Temple's inequality by Wick ordering in two dimensions

(a) A particle in two dimensions has H = −∇² + V with V = x⁴/5 + y⁴ + x² − 2xy + y² (ħ²/2m = 1). E₀ is its lowest energy. Enclose E₀ from the mean and variance of H in a Gaussian.
(b) As in (a), with V = x⁴/4 + y⁴ + x² − 2xy + y².
(c) As in (a), with V = x⁴ + y⁴ + x² − 2xy + y².

Bounds are rounded outwards (lower ones down, upper ones up), and energy variances are rounded up. Gaps and percentages come from the rounded numbers as printed.

(a) The ground state is unchanged by every reversal of coordinates that keeps V; let E₁ be the next such level. With V₀ = x² + y²,
  V − V₀ = (1/5)(x² − 5y²/4 − 5/4)² + (11/16)(y² − 9/11)² + (1/2)(xy − 1)² + (1/2)(x − y)² − 14/11
V₀'s first such excited state is the one that grows as x² times its Gaussian, at 1 + 1 + 2 + 2 = 6, so E₁ ≥ 6 − 14/11 > 47/10 = ρ. If E₁ ≥ ρ, then (H − E₀)(H − ρ) ≥ 0, so a state of mean energy η < ρ and variance σ² gives Temple's bounds η − σ²/(ρ − η) ≤ E₀ ≤ η.

If a Gaussian φ² gives x the variance α, the Wick powers :x²: = x² − α, :x³: = x³ − 3αx and :x⁴: = x⁴ − 6αx² + 3α² are orthogonal, with ⟨(:xⁿ:)²⟩ = n!αⁿ. Mixed powers are their products. In them, the constant term of Hφ/φ is η and the rest gives σ².

Take φ = e^(−x²/2 − y²), with variances (1/2, 1/4). Then
  Hφ/φ = x⁴/5 + y⁴ − 2xy − 3y² + 3
    = (1/5):x⁴: + :y⁴: + (3/5):x²: − 2:xy: − (3/2):y²: + 207/80
  σ² = (1/5)²(3/2) + (3/32) + (3/5)²(1/2) + 2²(1/8) + (3/2)²(1/8) ≤ 1.12
with 45% of that from :xy:. So η = 207/80 and E₀ ≥ 207/80 − 1.12/(47/10 − 207/80) = 5563/2704 > 2.05.

Take φ = e^(−2x²/3 − 5y²/6), with variances (3/8, 3/10). Then
  Hφ/φ = x⁴/5 + y⁴ − 7x²/9 − 2xy − 16y²/9 + 3
    = (1/5):x⁴: + :y⁴: − (59/180):x²: − 2:xy: + (1/45):y²: + 4047/1600
  σ² = (1/5)²(243/512) + (243/1250) + (59/180)²(9/32) + 2²(9/80) + (1/45)²(9/50) ≤ 0.694
with 65% of that from :xy:. So η = 4047/1600 and E₀ ≥ 4047/1600 − 0.694/(47/10 − 4047/1600) > 2.20.

So 2.20 ≤ E₀ ≤ 2.53, a gap of 14% of the zero-point energy. Numerically (uncertified) E₀ ≈ 2.416. On the same scale the lower bounds 2.05 and 2.20 miss it by 15% and 8.9%, and the upper bounds 2.59 and 2.53 by 7.2% and 4.7%.

(b) With V₀ = x² + y²,
  V − V₀ = (1/4)(x² − 2y²)² + (xy − 1)² − 1
V₀'s first such excited state is the one that grows as x² times its Gaussian, at 1 + 1 + 2 + 2 = 6, so E₁ ≥ 6 − 1 = 5 = ρ.

Take φ = e^(−x²/2 − y²), with variances (1/2, 1/4). Then
  Hφ/φ = x⁴/4 + y⁴ − 2xy − 3y² + 3
    = (1/4):x⁴: + :y⁴: + (3/4):x²: − 2:xy: − (3/2):y²: + 21/8
  σ² = (1/4)²(3/2) + (3/32) + (3/4)²(1/2) + 2²(1/8) + (3/2)²(1/8) ≤ 1.25
with 40% of that from :xy:. So η = 21/8 and E₀ ≥ 21/8 − 1.25/(5 − 21/8) = 319/152 > 2.098.

Take φ = e^(−5x²/8 − 7y²/8), with variances (2/5, 2/7). Then
  Hφ/φ = x⁴/4 + y⁴ − 9x²/16 − 2xy − 33y²/16 + 3
    = (1/4):x⁴: + :y⁴: + (3/80):x²: − 2:xy: − (39/112):y²: + 6249/2450
  σ² = (1/4)²(384/625) + (384/2401) + (3/80)²(8/25) + 2²(4/35) + (39/112)²(8/49) ≤ 0.676
with 68% of that from :xy:. So η = 6249/2450 and E₀ ≥ 6249/2450 − 0.676/(5 − 6249/2450) > 2.274.

So 2.274 ≤ E₀ ≤ 2.551, a gap of 11% of the zero-point energy. Numerically (uncertified) E₀ ≈ 2.4445. On the same scale the lower bounds 2.098 and 2.274 miss it by 14% and 7.0%, and the upper bounds 2.625 and 2.551 by 7.4% and 4.4%.

(c) With V₀ = 9x²/4 + 9y²/4,
  V − V₀ = (x² − y²/2 − 5/8)² + (3/4)(y² − 5/4)² + (xy − 1)² − 41/16
V₀'s first such excited state is the one that grows as x² times its Gaussian, at 3/2 + 3/2 + 3 + 3 = 9, so E₁ ≥ 9 − 41/16 > 32/5 = ρ.

Take φ = e^(−x² − y²), with variances (1/4, 1/4). Then
  Hφ/φ = x⁴ + y⁴ − 3x² − 2xy − 3y² + 4
    = :x⁴: + :y⁴: − (3/2):x²: − 2:xy: − (3/2):y²: + 23/8
  σ² = (3/32) + (3/32) + (3/2)²(1/8) + 2²(1/16) + (3/2)²(1/8) ≤ 1
with 28% of that from :x²:. So η = 23/8 and E₀ ≥ 23/8 − 1/(32/5 − 23/8) = 2923/1128 > 2.591.

Take φ = e^(−5x²/6 − 5y²/6), with variances (3/10, 3/10). Then
  Hφ/φ = x⁴ + y⁴ − 16x²/9 − 2xy − 16y²/9 + 10/3
    = :x⁴: + :y⁴: + (1/45):x²: − 2:xy: + (1/45):y²: + 421/150
  σ² = (243/1250) + (243/1250) + (1/45)²(9/50) + 2²(9/100) + (1/45)²(9/50) ≤ 0.749
with 48% of that from :xy:. So η = 421/150 and E₀ ≥ 421/150 − 0.749/(32/5 − 421/150) = 60019/23100 > 2.598.

So 2.598 ≤ E₀ ≤ 2.807, a gap of 7.7% of the zero-point energy. Numerically (uncertified) E₀ ≈ 2.7256. On the same scale the lower bounds 2.591 and 2.598 miss it by 4.9% and 4.7%, and the upper bounds 2.875 and 2.807 by 5.5% and 3.0%.